Is the CCSD density matrix that of any state? Dioxirane (CH₂O₂) with O1–O2 at 2.1 Å, (10e, 10o)

The model geometry is C2v, with these bond lengths in Å: each C–O 1.37; O1–O2 1.47; each C–H 1.09. Angle: H1–C–O1 117°. Dihedral: H1–C–O1–O2 about −109°. From there O1–O2 is set to 2.1 Å, with the other exactly given coordinates fixed. H is the Coulomb Hamiltonian of 10 electrons in the 10 natural orbitals of a ¹A₁ CASSCF/def2-SVP solution, with 7 inner orbitals (3 a₁, 1 a₂, 1 b₁, 2 b₂) kept full. This finite model is defined by its integrals in double precision, and its lower bounds say nothing about the continuum.

Orbitals (C2v labels; main atomic weights):
1 (a₁): σ(C–O, C–H); C 2s 42%, H 1s 32%
2 (a₁): σ(C–O, O–O, C–H); O 2p 48%, C 2p 37%
3 (b₁): σ(C–H); C 2p 53%, H 1s 45%
4 (b₂): σ(C–O); O 2p 64%, C 2p 32%
5 (a₁): mixed; O 2p 97%
6 (b₂): σ*(O1–O2); O 2p 100%
7 (a₁): σ*(C–O, C–H); C 2s 47%, O 2p 24%
8 (b₂): σ*(C–O); C 2p 57%, O 2p 26%
9 (b₁): σ*(C–H); H 1s 51%, C 2p 37%
10 (a₁): σ*(C–H); H 1s 42%, C 2p 37%

The determinant Φ with occupations |2222200000⟩ lies at −188.3072 hartree. E is H's lowest singlet eigenvalue, in millihartree (mEh) from there, and −E will be called the correlation energy. Which positivity conditions do the CCSD moments break, and does that take the CCSD energy below E?

Energy bounds are rounded outwards (lower ones down, upper ones up), and the Hartree–Fock, MP2, CCSD and CCSD(T) energies towards E. The bounds' gaps, and the percentages that follow, come from the printed numbers.

⟨H⟩ is linear in the one- and two-electron density matrices (the moments), so its minimum under conditions that every state obeys is a lower bound, here certified in interval arithmetic. The minimizing moments are called the optimum. With annihilators a, occupations n = a†a and their total N, ⟨B†B⟩ ≥ 0 for any linear combination B of monomials aa (D), a†a† (Q) or a†a (G). For aaa (T1) or a†aa (T2), the three-electron terms cancel in ⟨B†B + BB†⟩ ≥ 0. The moments are spin-invariant, and obey the sum rules ⟨X(N − 10)⟩ = ⟨XS_z⟩ = 0 for X = 1 or a†a.

Full CI (5,072 ¹A₁ functions) gives a state Ψ with the leading weights |2222200000⟩ 0.709, |2222020000⟩ 0.243, |2202200020⟩ 0.0040, |2121201100⟩ 0.0035, |2220200200⟩ 0.0027, |1212201010⟩ 0.0024. Ψ proves E ≤ −264.656 and is numerically exact, so a lower bound's gap to that is its own slack. MP2, CCSD (iterated from the CISD amplitudes) and CCSD(T) are floating-point values for the same H, on the restricted Hartree–Fock solution that Φ relaxes to. Its HOMO–LUMO gap is 0.41 hartree. In mEh from Φ, it lies at −12.051, MP2 at −192.693, CCSD at −260.164 and CCSD(T) at −264.347.

The CCSD moments are symmetrized matrix elements between its left (Λ) and right states. They obey the sum rules and give its energy, but since the two states differ, squares need not be positive. Like the optima, they are uncertified. In this selection, n with no arrow counts both spins, and S is an orbital's spin.
rounded mean of | Ψ | CCSD | DQG+T1+T2 | DQG
n₁ | 1.984 | 1.984 | 1.983 | 1.975
n₂ | 1.976 | 1.978 | 1.975 | 1.969
n₃ | 1.975 | 1.975 | 1.974 | 1.965
n₄ | 1.974 | 1.977 | 1.973 | 1.966
n₅ | 1.485 | 1.494 | 1.486 | 1.504
n₆ | 0.516 | 0.506 | 0.515 | 0.503
n₇ | 0.026 | 0.024 | 0.027 | 0.032
n₈ | 0.024 | 0.021 | 0.025 | 0.032
n₉ | 0.023 | 0.023 | 0.024 | 0.029
n₁₀ | 0.018 | 0.017 | 0.018 | 0.023
a†₆↑a†₆↓a₅↓a₅↑ | −0.433 | −0.432 | −0.432 | −0.424
a†₉↑a†₉↓a₃↓a₃↑ | −0.074 | −0.074 | −0.075 | −0.077
a†₈↑a†₈↓a₄↓a₄↑ | −0.062 | −0.060 | −0.062 | −0.075
S₇·S₈ | −0.005 | −0.005 | −0.006 | −0.003
S₂·S₄ | −0.005 | −0.004 | −0.005 | −0.001

An eigenvalue is the least value of a condition's mean square over B with coefficients of norm 1. For the CCSD moments:
condition | eigenvalue | its operator B
D | −0.00020 | 0.51 a₈↓a₆↑ − 0.51 a₈↑a₆↓ − 0.44 a₈↓a₈↑ − 0.38 a₇↓a₇↑ − 0.19 a₆↓a₆↑ + …
Q | −0.00020 | 0.50 a†₂↑a†₅↓ − 0.50 a†₂↓a†₅↑ + 0.48 a†₅↑a†₅↓ + 0.29 a†₄↑a†₄↓ + 0.28 a†₆↑a†₆↓ + …
G | −0.00072 | 0.48 a†₄↑a₇↑ + 0.48 a†₄↓a₇↓ + 0.39 a†₂↑a₈↑ + 0.39 a†₂↓a₈↓ − 0.27 a†₅↑a₆↑ + …
T1 | above −10⁻⁵ | –
T2 | −0.0046 | 0.52 a†₅↓a₆↓a₆↑ − 0.45 n₆↓a₅↑ − 0.45 n₆↑a₅↑ + 0.32 n₅↓a₅↑ − 0.16 a†₄↑a₆↑a₅↑ + …

CCSD violates D, for example on orbitals 4 [σ(C–O)], 6 [σ*(O1–O2)] and 9 [σ*(C–H)]. Take B₁ = a₉↓a₄↑ and B₂ = a₉↓a₆↑.
rounded mean of | Ψ | CCSD
B₁†B₁ = n₄↑n₉↓ | 0.01118 | 0.01118
B₂†B₂ = n₆↑n₉↓ | 0.00301 | 0.00000
B₁†B₂ = n₉↓a†₄↑a₆↑ | −0.00004 | −0.00068
In the last column B₂ has a mean square of about zero, which by Cauchy–Schwarz leaves no room for such a cross term. For B = B₁ + 11B₂, ⟨B†B⟩ = 0.01118 + 121×0.00000 − 22×0.00068 = −0.00378, against 0.37451 in Ψ.

CCSD violates Q, for example on orbitals 3 [σ(C–H)], 4 [σ(C–O)], 6 [σ*(O1–O2)], 8 [σ*(C–O)] and 9 [σ*(C–H)]. Take B₁ = a†₈↑a†₉↑, B₂ = a†₃↑a†₆↑ and B₃ = a†₃↑a†₄↑.
rounded mean of | Ψ | CCSD
B₁†B₁ = (1−n₈↑)(1−n₉↑) = 1 − n₈↑ − n₉↑ + n₈↑n₉↑ | 0.97664 | 0.97789
B₂†B₂ = (1−n₃↑)(1−n₆↑) = 1 − n₃↑ − n₆↑ + n₃↑n₆↑ | 0.00939 | 0.01244
B₃†B₃ = (1−n₃↑)(1−n₄↑) = 1 − n₃↑ − n₄↑ + n₃↑n₄↑ | 0.00027 | 0.00007
B₁†B₂ = a₉↑a₈↑a†₃↑a†₆↑ = a†₃↑a†₆↑a₉↑a₈↑ | −0.00032 | 0.00010
B₁†B₃ = a₉↑a₈↑a†₃↑a†₄↑ = a†₃↑a†₄↑a₉↑a₈↑ | −0.00864 | −0.00848
B₂†B₃ = −(1 − n₃↑)a†₄↑a₆↑ | 0.00002 | 0.00076
For B = B₁ − 5B₂ + 77B₃, the last column gives ⟨B†B⟩ = 0.97789 + 25×0.01244 + 5929×0.00007 − 10×0.00010 − 154×0.00848 − 770×0.00076 = −0.18820, against 1.46946 in Ψ.

CCSD violates G, for example on orbitals 3 [σ(C–H)], 4 [σ(C–O)] and 6 [σ*(O1–O2)]. Take B₁ = a†₃↑a₄↓ and B₂ = a†₃↑a₆↓.
rounded mean of | Ψ | CCSD
B₁†B₁ = (1−n₃↑)n₄↓ = n₄↓ − n₃↑n₄↓ | 0.01211 | 0.01208
B₂†B₂ = (1−n₃↑)n₆↓ = n₆↓ − n₃↑n₆↓ | 0.00329 | 0.00000
B₁†B₂ = (1 − n₃↑)a†₄↓a₆↓ | −0.00004 | −0.00074
In the last column B₂ has a mean square of about zero, which by Cauchy–Schwarz leaves no room for such a cross term. For B = B₁ + 11B₂, ⟨B†B⟩ = 0.01208 + 121×0.00000 − 22×0.00074 = −0.00420, against 0.40932 in Ψ.

CCSD violates T2, for example on orbitals 5 [mixed], 6 [σ*(O1–O2)] and 9 [σ*(C–H)]. Take B₁ = a†₆↓a₅↓a₅↑, B₂ = n₅↑a₆↑, B₃ = n₆↓a₆↑ and B₄ = n₉↑a₆↑, with {B₁†, B₄} = 0 (braces are anticommutators).
rounded mean of | Ψ | CCSD
{B₁†, B₁} = n₅↑n₅↓(1−n₆↓) + (1−n₅↑)(1−n₅↓)n₆↓ = n₆↓ + n₅↑n₅↓ − n₅↑n₆↓ − n₅↓n₆↓ | 0.993203 | 0.995016
{B₂†, B₂} = n₅↑n₆↑ + n₅↑(1−n₆↑) | 0.742454 | 0.747215
{B₃†, B₃} = n₆↑n₆↓ + (1−n₆↑)n₆↓ | 0.257770 | 0.252830
{B₄†, B₄} = n₆↑n₉↑ + (1−n₆↑)n₉↑ | 0.011663 | 0.011479
{B₁†, B₂} = −a†₅↑a₆↑a₅↑a†₅↑a†₅↓a₆↓ = −a†₅↑a†₅↓a₆↓a₆↑ | 0.432830 | 0.431873
{B₁†, B₃} = a†₅↑a†₅↓a₆↓a†₆↓a₆↓a₆↑ = a†₅↑a†₅↓a₆↓a₆↑ | −0.432830 | −0.431873
{B₂†, B₃} = n₅↑n₆↑n₆↓ + n₅↑(1−n₆↑)n₆↓ = n₅↑n₆↓ | 0.002741 | 0.001993
{B₂†, B₄} = n₅↑n₆↑n₉↑ + n₅↑(1−n₆↑)n₉↑ = n₅↑n₉↑ | 0.008630 | 0.011434
{B₃†, B₄} = n₆↑n₆↓n₉↑ + (1−n₆↑)n₆↓n₉↑ = n₆↓n₉↑ | 0.003006 | 0.000002
For B = 17B₁ − 10B₂ + 29B₃ + 10B₄, the last column gives ⟨B†B + BB†⟩ = 289×0.995016 + 100×0.747215 + 841×0.252830 + 100×0.011479 − 340×0.431873 − 986×0.431873 − 580×0.001993 − 200×0.011434 + 580×0.000002 = −0.046124, against 3.727057 in Ψ.

The lower bounds L are:
conditions | L | gap over −E | seconds
DQ | −1340.361 | 406% | 0.5
DQG | −290.474 | 9.8% | 0.8
DQG+T1 | −275.629 | 4.1% | 2.4
DQG+T1+T2 | −265.498 | 0.32% | 18
Each comes with an identity ⟨H⟩ − L = a sum of squares, which holds for any moments that obey the sum rules. Split by condition, the certificates found give, in mEh:
certificate | moments | D | Q | G | T1 | T2 | rounding | ⟨H⟩ − L
DQ | Ψ | 476.318 | 599.387 | – | – | – | 0.000 | 1075.705
DQ | CCSD | 480.888 | 599.309 | – | – | – | 0.000 | 1080.197
DQG | Ψ | 3.846 | 2.388 | 19.583 | – | – | 0.001 | 25.818
DQG | CCSD | 3.641 | 2.401 | 24.268 | – | – | 0.000 | 30.310
DQG+T1 | Ψ | 0.531 | 0.619 | 4.135 | 5.687 | – | 0.001 | 10.973
DQG+T1 | CCSD | 0.574 | 0.480 | 8.748 | 5.663 | – | 0.000 | 15.465
DQG+T1+T2 | Ψ | 0.009 | 0.010 | 0.189 | 0.027 | 0.606 | 0.001 | 0.842
DQG+T1+T2 | CCSD | 0.016 | 0.020 | 1.161 | 0.083 | 4.052 | 0.002 | 5.334

CCSD is at least 4.492 mEh above E (about 1.7% of −E), although no state has its moments. CCSD(T) is at least 0.309 mEh above E (about 0.12% of −E). MP2 is at least 71.963 mEh above E (about 27% of −E).